Lowest level of an octomino with free and attractive walls

A · B ·
C D E F
G H · ·

In the union of these 8 unit squares, a particle has the energy ∫|∇ψ|² + ∮αψ², so that ∂ψ/∂n + αψ = 0 on the boundary. Here α = −2 along the right of A, the right of B and the top of B; and α = 0 (free, or Neumann) on every other wall. Bound the lowest eigenvalue λ, in the continuum. Also bound s = ∫ψ² over the walls with α = −2, for the normalized ground state.

Bounds are rounded outwards (lower ones down, upper ones up). Gaps and the bounds on s come from the printed numbers.

A constant ψ gives λ ≤ (−2×3)/8 = −3/4. Along a straight run of squares, the energy per unit probability is at least the lowest level of an interval with the same length and end coefficients.

direction | runs | length | α at the ends | level ≥
along x | A, B | 1 | −2, 0 | −4.266
along x | CDEF | 4 | 0, 0 | 0
along x | GH | 2 | 0, 0 | 0
along y | ACG | 3 | 0, 0 | 0
along y | BE | 2 | −2, 0 | −4.006
along y | DH | 2 | 0, 0 | 0
along y | F | 1 | 0, 0 | 0

No square's two runs are cheaper than B's, so slicing gives λ ≥ −8.272.

From above, try a piecewise bilinear ψ with these corner values:

 0  0  4 18  ·
 0  0  0  1  0
 0  0  0  0  0
 0  0  0  ·  ·

Summed over A to H, ∫|∇ψ|² = (0 + 1168 + 0 + 0 + 4 + 4 + 0 + 0)/6 = 196 and ∫ψ² = (0 + 1732 + 0 + 0 + 4 + 4 + 0 + 0)/36 = 145/3. The integral of ψ² is 755/3 where α = −2. So λ ≤ −922/145 ≤ −6.358.

Hersch's method gives each shared edge its own number p, and adds p∫ψ² over that edge to the energy on one side and −p∫ψ² on the other, which changes nothing in total. Each square then separates into intervals with these Robin coefficients at their ends (α at walls), and λ is at least the lowest square's level. The table gives each interval's two coefficients and its ground state, with rounded constants and coordinates measured within the square, and adds up the exact levels, each rounded down.

square | x ends: ground state | y ends: ground state | level ≥
A | (0, −2): cosh(2.07x) | (−1.9, 0): cosh(1.97(1−y)) | −4.266 − 3.900 = −8.166
B | (0, −2): cosh(2.07x) | (3.4, −2): sinh(1.98y + 0.67) | −4.266 − 3.921 = −8.187
C | (0, −3.1): cosh(3.11x) | (0.5, 1.9): cos(1.32y − 0.36) | −9.687 + 1.751 = −7.936
D | (3.1, −3.1): exp(3.1x) | (3, 0): cos(1.19(1−y)) | −9.610 + 1.421 = −8.189
E | (3.1, 2.8): sin(1.96x + 0.56) | (0, −3.4): cosh(3.41y) | 3.860 − 11.611 = −7.751
F | (−2.8, 0): cosh(2.82(1−x)) | (0, 0): 1 | −7.953
G | (0, −2.7): cosh(2.72x) | (0, −0.5): cosh(0.772y) | −7.417 − 0.596 = −8.013
H | (2.7, 0): cos(1.16(1−x)) | (0, −3): cosh(3.01y) | 1.354 − 9.088 = −7.734

Hence λ ≥ −8.189, set by D. Subdividing tightens this. Each row below uses the optimal p on its grid for the lower bound, and Rayleigh–Ritz with piecewise biquadratic functions for the upper one. Graded parts grow as 1:3:5:… from both ends.

parts per side | numbers p | functions | lower | upper | gap/(−upper) | time
1 | 8 | 49 | −8.184 | −8.013 | 2.1% | 8 ms
2 equal | 48 | 161 | −8.174 | −8.133 | 0.50% | 20 ms
4 graded | 224 | 577 | −8.1582 | −8.1484 | 0.12% | 30 ms
8 graded | 960 | 2177 | −8.1537 | −8.1514 | 0.028% | 0.1 s
16 graded | 3968 | 8449 | −8.15236 | −8.15180 | 0.0069% | 0.4 s

If α = −2 is changed to β, the old ground state shows that the new level is at most −8.15180 + (β + 2)s.

β | lower | upper | hence
−3 | −18.055 | −18.054 | s ≤ 9.91
−2.2 | −9.8107 | −9.8097 | s ≤ 8.30
−1.8 | −6.6521 | −6.6509 | s ≥ 7.49
−1 | −2.1377 | −2.1362 | s ≥ 6.01

The best biquadratic trial state has s = 7.89, with 52.8% along the top of B, 47.2% along the right of B and <0.1% along the right of A.